A waveguide of width 3 with four bulges

x | 0 | 4 | 6 | 12 | 14 | 20 | 24 | 28 | 29 | 31 | 34 | 36
ceiling | 3 | 2 | 3 | 2 | −1 | 0 | 2 | 0 | 0 | −4 | −1 | −2
floor | 0 | −1 | −3 | −2 | −2 | −3 | −4 | −5 | −6 | −7 | −6 | −5

Two hard walls run straight between these heights, and level beyond them. Bound the eigenvalues λₙ of −∇² below the continuum.

Bounds are rounded outwards (lower ones down, upper ones up), and all levels with the potential V are rounded down. Gaps and percentages come from the printed numbers.

The continuum's edge is π²/9 = 1.096623. A cross-section of width w costs at least V = π²/w², so the lowest level of −f″ + Vf is a lower bound. Trial states f(x) times the local transverse ground state instead see W = V + (π²(a² + ab + b²)/3 + (a − b)²/4)/w², where a and b are the floor's and ceiling's slopes. So every level of −f″ + Wf is an upper bound (Born–Huang).

x | w | a, b | Ww²
0 to 4 | 3 | −1/4, −1/4 | 17π²/16 = 10.49
4 to 6 | 3 to 6 | −1, 1/2 | 5π²/4 + 9/16 = 12.90
6 to 12 | 6 to 4 | 1/6, −1/6 | 109π²/108 + 1/36 = 9.989
12 to 14 | 4 to 1 | 0, −3/2 | 7π²/4 + 9/16 = 17.83
14 to 20 | 1 to 3 | −1/6, 1/6 | 109π²/108 + 1/36 = 9.989
20 to 24 | 3 to 6 | −1/4, 1/2 | 17π²/16 + 9/64 = 10.63
24 to 28 | 6 to 5 | −1/4, −1/2 | 55π²/48 + 1/64 = 11.32
28 to 29 | 5 to 6 | −1, 0 | 4π²/3 + 1/4 = 13.41
29 to 31 | 6 to 3 | −1/2, −2 | 11π²/4 + 9/16 = 27.70
31 to 34 | 3 to 5 | 1/3, 1 | 40π²/27 + 1/9 = 14.73
34 to 36 | 5 to 3 | 1/2, −1/2 | 13π²/12 + 1/4 = 10.94

At the energy edge − κ², the solution that decays on the left starts with f′/f = κ. By Sturm, a level lies lower exactly if f has a node or ends with f′/f < −κ. In unit steps, integrate with each step's least V at κ = 0.86, and with its largest W at κ = 0.76. The integration carries unrounded values.

to x | w there | least V | f′/f | largest W | f′/f
1 | 3 | 1.097 | 0.860 | 1.165 | 0.795
2 | 3 | 1.097 | 0.860 | 1.165 | 0.802
3 | 3 | 1.097 | 0.860 | 1.165 | 0.803
4 | 3 | 1.097 | 0.860 | 1.165 | 0.804
5 | 9/2 | 0.487 | 0.540 | 1.433 | 0.932
6 | 6 | 0.274 | 0.292 | 0.637 | 0.551
7 | 17/3 | 0.274 | 0.159 | 0.311 | 0.206
8 | 16/3 | 0.307 | 0.094 | 0.351 | 0.023
9 | 5 | 0.347 | 0.076 | 0.400 | −0.099
10 | 14/3 | 0.395 | 0.106 | 0.459 | −0.179
11 | 13/3 | 0.453 | 0.180 | 0.532 | −0.202
12 | 4 | 0.526 | 0.290 | 0.624 | −0.125
13 | 5/2 | 0.617 | 0.418 | 2.853 | 1.367
14 | 1 | 1.579 | 1.001 | 17.834 | 4.2
15 | 4/3 | 5.552 | 2.261 | 9.989 | 3.079
16 | 5/3 | 3.553 | 1.799 | 5.619 | 2.266
17 | 2 | 2.467 | 1.470 | 3.596 | 1.768
18 | 7/3 | 1.813 | 1.228 | 2.497 | 1.426
19 | 8/3 | 1.388 | 1.041 | 1.835 | 1.172
20 | 3 | 1.097 | 0.890 | 1.405 | 0.973
21 | 15/4 | 0.702 | 0.667 | 1.181 | 0.843
22 | 9/2 | 0.487 | 0.483 | 0.756 | 0.596
23 | 21/4 | 0.358 | 0.326 | 0.525 | 0.377
24 | 6 | 0.274 | 0.181 | 0.386 | 0.170
25 | 23/4 | 0.274 | 0.080 | 0.343 | −0.015
26 | 11/2 | 0.299 | 0.019 | 0.374 | −0.169
27 | 21/4 | 0.326 | −0.012 | 0.411 | −0.342
28 | 5 | 0.358 | −0.011 | 0.453 | −0.629
29 | 6 | 0.274 | −0.097 | 0.536 | −1.632
30 | 9/2 | 0.274 | −0.203 | 1.368 | node
31 | 3 | 0.487 | −0.096 | 3.078 | –
32 | 11/3 | 0.734 | 0.262 | 1.637 | –
33 | 13/3 | 0.526 | 0.338 | 1.096 | –
34 | 5 | 0.395 | 0.281 | 0.785 | –
35 | 4 | 0.395 | 0.249 | 0.684 | –
36 | 3 | 0.617 | 0.397 | 1.216 | –

The first ends above −0.86 with no node, so no level is below 0.3570. The second has a node, so λ₁ ≤ 0.5191. These and finer steps give these levels, where with V only the first is a bound:

step | levels with V | with W
1 | 0.3723, 0.4347, 0.5405, 0.6769, 0.7346, 0.8895, 1.08900 | 0.5128, 0.5510, 0.8703, 0.9937, 1.0621
1/4 | 0.3982, 0.4619, 0.6001, 0.7323, 0.7876, 0.9539 | 0.4816, 0.5096, 0.8029, 0.9019, 0.9449
1/32 | 0.4061, 0.4711, 0.6194, 0.7521, 0.8058, 0.9752 | 0.4734, 0.4994, 0.7851, 0.8804, 0.9146

Cutting off a lead 1.5 widths down with a Robin wall of coefficient κ leaves a tail that costs at least its threshold minus κ². So λₙ is at least the smaller of that and the cut region's n-th level, which finite elements bound by Lehmann–Goerisch. The same functions, with tails that decay at the rate κ, give upper bounds. Binding is the edge minus the upper bound.

n | κ | lower | upper | binding/edge | gap/binding
1 | 0.798 | 0.459662 | 0.459664 | 58.1% | 0.00031%
2 | 0.7772 | 0.492357 | 0.492358 | 55.1% | 0.00017%
3 | 0.5867 | 0.752235 | 0.752240 | 31.4% | 0.0015%
4 | 0.486 | 0.860366 | 0.860369 | 21.5% | 0.0013%
5 | 0.4787 | 0.867376 | 0.867384 | 20.9% | 0.0035%
6 | 0.02049 | 1.096176 | 1.096197 | 0.039% | 4.9%

Neumann cuts at x = 0 and 36 leave level 7 at or above 1.199, so exactly six levels lie below the edge. Of the binding energies of the first five, in steps of 1/32, V gives 108%, 104%, 139%, 146% and 127%, and W gives 98%, 99%, 90%, 92% and 79%.